Two equal rooms joined by three doors

The hard box 0 < x < 28, 0 < y < 11 has a thin hard wall at x = 14, open for 0 < y < 2, 3 < y < 5 and 9 < y < 10. Bound the lowest levels of the continuum −∇².

Bounds, including those on the lowest level's shift, are rounded outwards (lower ones down, upper ones up). Gaps and the shift come from the printed numbers.

Without the wall, the first levels are 905π²/94864 = 0.09416 and 317π²/23716 = 0.131922. With the doors shut, the first is 317π²/23716 = 0.131922. At energy E, the mode sin qy with q = mπ/11 has κ = √(q² − E), and with unit value at the wall and zero at both ends, its slope drops there by D = 2κ coth 14κ.

Weinstein's method lowers the levels by relaxing ψ = 0 on the wall to the single condition ∫gψ dy = 0. Take g = 6 on (2, 2.25), 4 on (2.25, 2.75), 9 on (2.75, 3), 12 on (5, 5.25), 3 on (5.25, 8.75), 2 on (8.75, 9) and 2 on (10, 10.25), so that G = ∫g sin qy dy = [6 cos(2q) − 2 cos(9q/4) + 5 cos(11q/4) − 9 cos(3q) + 12 cos(5q) − 9 cos(21q/4) − cos(35q/4) − 2 cos(9q) + 2 cos(10q) − 2 cos(41q/4)]/q. At E = 0.129:

m | κ | D | G | G²/D ≤
1 | 0.217791i | −4.695 | 16.360 | −57.00
2 | 0.44415 | 0.8883 | −1.129 | 1.44
3 | 0.7779 | 1.556 | 0.544 | 0.20
4 | 1.0845 | 2.169 | 3.957 | 7.22
5 | 1.382 | 2.764 | −0.762 | 0.22
6 | 1.6755 | 3.351 | −3.402 | 3.46
7 | 1.9667 | 3.933 | −7.470 | 14.19
8 | 2.2564 | 4.513 | −3.501 | 2.72
9 | 2.545 | 5.090 | 4.592 | 4.15
10 | 2.8333 | 5.667 | 3.692 | 2.41

The later terms add at most 11.29, for a total of at most −9.7. A negative total means that the constraint removes the one level below E, so λ₁ ≥ 0.129. From above, let ψ solve −∇²ψ = Eψ in each room. Across the doors it is piecewise linear, with 0 at the ends and 2 at 1, 2 at 1.5, 5 at 3.5, 6 at 4, 6 at 4.5 and 2 at 9.5. Its transform is F = [2 sin(q) + 4 sin(3q/2) − 4 sin(2q) − 10 sin(3q) + 8 sin(7q/2) + 2 sin(4q) + 12 sin(9q/2) − 12 sin(5q) − 4 sin(9q) + 8 sin(19q/2) − 4 sin(10q)]/q². At E = 0.131:

m | κ | D | F | F²D ≤
1 | 0.222335i | −15.38 | 8.879 | −1212
2 | 0.4419 | 0.8838 | 6.798 | 41
3 | 0.7766 | 1.553 | 0.422 | 1
4 | 1.0835 | 2.167 | −6.235 | 85
5 | 1.3814 | 2.763 | −0.569 | 1
6 | 1.675 | 3.350 | 4.941 | 82
7 | 1.966 | 3.932 | 6.866 | 186
8 | 2.256 | 4.512 | 2.027 | 19
9 | 2.545 | 5.090 | −3.515 | 63
10 | 2.833 | 5.666 | −2.068 | 25

The later terms add at most 112, for a total of at most −597. This has the sign of ∫|∇ψ|² − Eψ², so λ₁ ≤ 0.131. With several functions of each kind the sums become matrices, whose negative eigenvalues count the levels. The first row below starts afresh, with a constant g on each piece of wall and a single hat function in each door, and later rows subdivide these, most finely near the wall's tips. Levels that the first row already fixes to within 0.05% are left out.

functions g, ψ | λ₁ | λ₃ | λ₅ | λ₁'s gap/shift | time
3, 3 | 0.1287 to 0.1305 | 0.2685 to 0.2768 | 0.3698 to 0.3751 | 84% | 80 ms
13, 11 | 0.12964 to 0.12994 | 0.2733 to 0.2747 | 0.3739 to 0.3744 | 14% | 0.2 s
26, 22 | 0.129749 to 0.129825 | 0.2737 to 0.2742 | 0.3741 to 0.3743 | 3.6% | 0.2 s
53, 49 | 0.1297826 to 0.1297897 | 0.2739 to 0.2740 | 0.3741 to 0.3742 | 0.33% | 0.5 s

The shift of λ₁ from the shut room is 0.002132 to 0.002140, and the table divides by the first. This shift is also the splitting from the lowest odd state, since that ignores the doors.